⁸⁹Y in the f5/2–p3/2–p1/2–g9/2 shell model with a Gaussian force, spin 9/2

⁸⁹Y is modelled as eleven protons outside an inert ⁷⁸Ni core, in the finite basis of the orbits 0f5/2, 1p3/2, 1p1/2 and 0g9/2 at ε = 0, 1.1, 2.5 and 4 MeV. They interact only through the force v exp(−r₁₂²/(0.8 b)²), for oscillator orbitals of length b, with v = −32 MeV in spin singlets and 16 MeV in triplets. Bound E, the lowest of the 5,683 levels with spin I = 9/2 and either parity.

Bounds are rounded outwards (lower ones down, upper ones up). Gaps come from the printed numbers, and each set of other percentages is rounded to sum to 100%, counting any unlisted rest.

Some diagonal elements of the interaction V, in MeV:
p3/2–p3/2, J = 0, 2: −1.16, −0.17
p3/2–p1/2, J = 1, 2: 0.29, −0.64
p3/2–g9/2, J = 3…6: −0.49, 0.09, −0.15, 0.20
p1/2–p1/2, J = 0: −0.43
p1/2–g9/2, J = 4, 5: 0.19, −0.25
g9/2–g9/2, J = 0, 2, 4, 6, 8: −1.01, −0.24, −0.09, −0.03, 0.01
Between J = 0 pairs in f5/2, p3/2, p1/2, g9/2, V ≈ [−0.78, −0.50, −0.29, −1.40; −0.50, −1.16, −1.03, −0.56; −0.29, −1.03, −0.43, −0.47; −1.40, −0.56, −0.47, −1.01].

Average over all determinants of (f5/2)⁶ (p3/2)⁴ (p1/2)¹. Pair counts times means of the unrounded V are 15·(−0.1214) for f5/2–f5/2, 24·(−0.0356) for f5/2–p3/2, 6·(−0.0259) for f5/2–p1/2, 6·(−0.3361) for p3/2–p3/2 and 4·(−0.2889) for p3/2–p1/2. With Σε = 6.9, this centroid, taken without regard to spin, is 0.90.

H is the sum over 55 pairs of V + (ε₁ + ε₂)/10, whose lowest eigenvalues are at least −2.680 (J = 0⁺), −1.143 (J = 2⁺), −0.841 (J = 0⁺) and −0.475 (J = 7⁻). So E ≥ 55·(−2.680) ≥ −147.40. By Sasaki's bound one pair state holds at most (11 − 1)/2 = 5 pairs, so filling the multiplets gives E ≥ 5·(−2.680) + 25·(−1.143) + 5·(−0.841) + 20·(−0.475) ≥ −55.68.

Minimizing ⟨H⟩ over two-body density matrices that obey necessary conditions gives a lower bound. Coupled to good angular momentum, the matrix has 65 entries, with ⟨I²⟩ = 99/4 (which fixes the spin only on average). D, Q and G require ⟨O†O⟩ ≥ 0 for O = aa, a†a† and a†a, and T1 and T2 require ⟨O†O + OO†⟩ ≥ 0 for a†a†a† and a†a†a, in blocks labelled by the rank and parity of O. Where a row's optimum clearly violates a block not yet imposed, one is named.
conditions | blocks, largest size | E ≥ | gap | violated eigenvalue | time
D | 13, 6 | −102.38 | 3428% | G(1⁺): −7.9 | 40 ms
DQ | 26, 6 | −84.11 | 2827% | G(1⁺): −4.5 | 50 ms
DG | 29, 9 | −0.55 | 78% | Q(0⁺): −0.24 | 80 ms
DQG | 42, 9 | −0.31 | 70% | T2(1/2⁻): −0.065 | 90 ms
+T1 | 63, 16 | 0.16 | 55% | T2(5/2⁺): −0.032 | 0.2 s
+T2 | 88, 50 | 0.42 | 46% | – | 1 s
From above, diagonalization in the better parity sector (18,729 states, 2 s) gives 1.83. So 0.42 ≤ E ≤ 1.83 MeV, with the lower bound from the +T2 row, whose own certificate isn't printed. Gaps to that upper bound are shares of 3.04 MeV, the depth of V's lowest eigenvalue.

In the trial state, the DQG certificate's squares make up its gap of 2.14 MeV (G 74%, D 23%, Q 3%). Of its 16 G blocks, these matter most. Listed, from unrounded values, are the lowest eigenvalue at the DQ optimum, the MeV lost if the block is dropped, its squares' value in the trial state, and the main transitions in its leading square.
block | eigenvalue | loss | value | transitions
(1⁺) | −4.50 | 2.5 | 0.23 | 24% f5/2→f5/2, 23% p3/2→p3/2, 21% p1/2→p3/2
(2⁻) | −3.27 | 0.86 | 0.11 | 96% g9/2→f5/2, 4% f5/2→g9/2
(3⁺) | −4.50 | 0.56 | 0.69 | 89% g9/2→g9/2, 9% f5/2→f5/2
(3⁻) | −2.63 | 0.25 | 0.10 | 69% g9/2→f5/2, 27% g9/2→p3/2
(4⁻) | −2.63 | 0.14 | 0.16 | 41% g9/2→p3/2, 33% g9/2→f5/2, 21% g9/2→p1/2
(5⁻) | −2.63 | 0.045 | 0.04 | 90% g9/2→f5/2, 6% g9/2→p1/2
(2⁺) | −4.50 | 0.029 | 0.09 | 57% p3/2→f5/2, 27% f5/2→p3/2, 7% p1/2→f5/2
(5⁺) | −1.76 | 0.0052 | 0.16 | 90% g9/2→g9/2, 10% f5/2→f5/2

The orbits' occupations (uncertified), and the number of pairs in the fullest J = 0 state:
optimum | f5/2 | p3/2 | p1/2 | g9/2 | pairs
DQ | 3.00 | 2.00 | 1.00 | 5.00 | 30.95
DQG | 5.63 | 3.64 | 1.12 | 0.61 | 1.27
+T1 | 5.58 | 3.53 | 1.09 | 0.79 | 1.48
+T2 | 5.60 | 3.50 | 1.11 | 0.78 | 1.40
diagonalization | 5.83 | 3.64 | 0.37 | 1.16 | 1.26

The lowest level of each of these spins, with the same H, has these two lower bounds and upper bound:
I | DQG | +T2 | E ≤
1/2 | −0.85 | −0.22 | 0.21
3/2 | −0.79 | −0.17 | 1.59
5/2 | −0.68 | −0.05 | 1.82
7/2 | −0.52 | 0.15 | 3.28
9/2 | −0.31 | 0.42 | 1.83
11/2 | −0.04 | 0.77 | 3.15
13/2 | 0.29 | 1.19 | 3.31
These figures can't order I = 3/2, 5/2 or 7/2 against I = 1/2. Above the I = 1/2 level, I = 9/2 lies at 0.21 to 2.05, I = 11/2 lies at 0.56 to 3.37 and I = 13/2 lies at 0.98 to 3.53 MeV.